Free energy of a lattice gas with plaquette interactions

Each site of the infinite square lattice is empty (0) or occupied (1). Every 2×2 block has Boltzmann weight 2 with no particle, one particle or four particles; 1 with three particles; and is otherwise forbidden. Bound κ = lim Z^(1/N), where Z sums these weights on a rectangle of N sites with free boundaries. The free energy per site is −kT ln κ.

Bounds are rounded outwards (lower ones down, upper ones up), and the gaps between them come from the printed numbers.

Let λₙ and μₙ be the growth factors of Z per row on an open strip and on a cylinder, with rows of n sites. Building Z column by column instead uses a matrix S that is symmetric, because the weights are mirror symmetric. Rayleigh's principle for S, with half of a strip as trial vector, gives κ^(n−m) ≥ λₙ/λₘ for odd m < n, and tr Sⁿ gives κⁿ ≤ μₙ for even n (Calkin–Wilf).

Each growth factor is the top eigenvalue of a transfer matrix T. Rows equivalent under spatial symmetry form one class, as do those joined by a slash, which continue alike. Entry (i, j) sums the weights of all rows of class j that can follow one of class i. Rows that are forbidden, or that nothing can follow, are left out.

Strip of 1, on 0, 1: T = [1 1; 1 1], so λ₁ = 2.
Strip of 2, on 00, 01, 11: T = [2 4 0; 2 0 1; 0 2 2] has the characteristic factor x² − 2x − 10, so λ₂ = 1 + √11 ≈ 4.3166.
Cylinder of 2, joined both ways round, on 00, 01, 11: T = [4 8 0; 4 0 1; 0 2 4] has the characteristic factor x² − 4x − 34, so μ₂ = 2 + √38 ≈ 8.1644.
Strip of 3, on 000, 001, 010/101, 011, 111: T = [4 8 8 0 0; 4 4 0 2 0; 4 0 0 0 1; 0 2 0 1 2; 0 0 2 4 4] maps (28, 16, 10, 4, 5) to (320, 184, 117, 46, 56), so 56/5 ≤ λ₃ ≤ 117/10. Numerically, λ₃ ≈ 11.485.
Cylinder of 3, on 000, 001, 011, 111: T = [8 24 0 0; 8 0 0 0; 0 0 0 2; 0 0 6 8] has the characteristic factor x² − 8x − 192, so μ₃ = 4 + 4√13 ≈ 18.422.
Strip of 4, on 0000, 0001, 0010, 0011, 0101, 0110, 0111, 1001, 1011, 1111: T = [8 16 16 0 16 0 0 8 0 0; 8 8 8 4 0 0 0 0 4 0; 8 8 0 0 0 0 2 0 0 0; 0 4 0 0 0 2 4 4 0 0; 8 0 0 0 0 0 0 0 0 1; 0 0 0 4 0 0 0 0 0 2; 0 0 2 4 0 0 2 0 1 4; 8 0 0 8 0 0 0 0 0 0; 0 4 0 0 0 0 1 0 0 2; 0 0 0 0 2 2 8 0 4 8] maps (50, 27, 21, 6, 13, 1, 3, 15, 4, 3) to (1496, 824, 622, 182, 403, 30, 88, 448, 117, 92), so 117/4 ≤ λ₄ ≤ 403/13. Numerically, λ₄ ≈ 30.099.
Cylinder of 4, on 0000, 0001, 0011, 0101, 0111, 1111: T = [16 64 0 32 0 0; 16 16 0 0 4 0; 0 0 8 0 0 0; 16 0 0 0 0 1; 0 4 0 0 1 4; 0 0 0 2 16 16] has the characteristic factor x⁵ − 49x⁴ − 802x³ + 32066x² − 72224x − 591872, so μ₄ ≈ 53.311.

Each eigenvalue lies between a Rayleigh quotient and the largest ratio (Tv)ᵢ/vᵢ of a positive vector (Collatz–Wielandt), and what follows uses those enclosures unrounded, or the exact values. The table skips some odd n, takes the best m, and gives the least gap so far in ln κ over the estimated entropy, Δ ≈ 0.30 per site.
n | m | κ ≥ | κ ≤ | gap/Δ | time
2 | 1 | 2.1583 | 2.8574 | 94% | <0.01 s
3 | 1 | 2.3964 | – | 59% | <0.01 s
4 | 3 | 2.6205 | 2.7022 | 10% | <0.01 s
5 | 3 | 2.6652 | – | 4.6% | <0.01 s
6 | 5 | 2.6720 | 2.6887 | 2.1% | <0.01 s
8 | 5 | 2.6826 | 2.6868 | 0.52% | <0.01 s
10 | 7 | 2.6853 | 2.6864 | 0.14% | 0.01 s
12 | 9 | 2.68603 | 2.68633 | 0.037% | 0.04 s
14 | 11 | 2.686231 | 2.686311 | 0.0099% | 0.2 s
15 | 13 | 2.686286 | – | 0.0031% | 0.2 s
16 | 13 | 2.686285 | 2.686308 | 0.0027% | 0.9 s

Parity matters here: λ₅/λ₄ = 2.711 exceeds κ and μ₃^(1/3) = 2.641 is below κ.

Altogether 2.686286 ≤ κ ≤ 2.686308, so 0.9881595 ≤ ln κ ≤ 0.9881678. With all weights raised to the powers 1 ∓ 0.01, μ₁₆ gives κ ≤ 2.667782 and κ ≤ 2.704963. As ln κ is convex in that power, chords to κ ≥ 2.686286 bound its slope, the mean log weight per site: 0.6912 ≤ ⟨ln w⟩ ≤ 0.6929. So the entropy has 0.2952 ≤ ln κ − ⟨ln w⟩ ≤ 0.2970.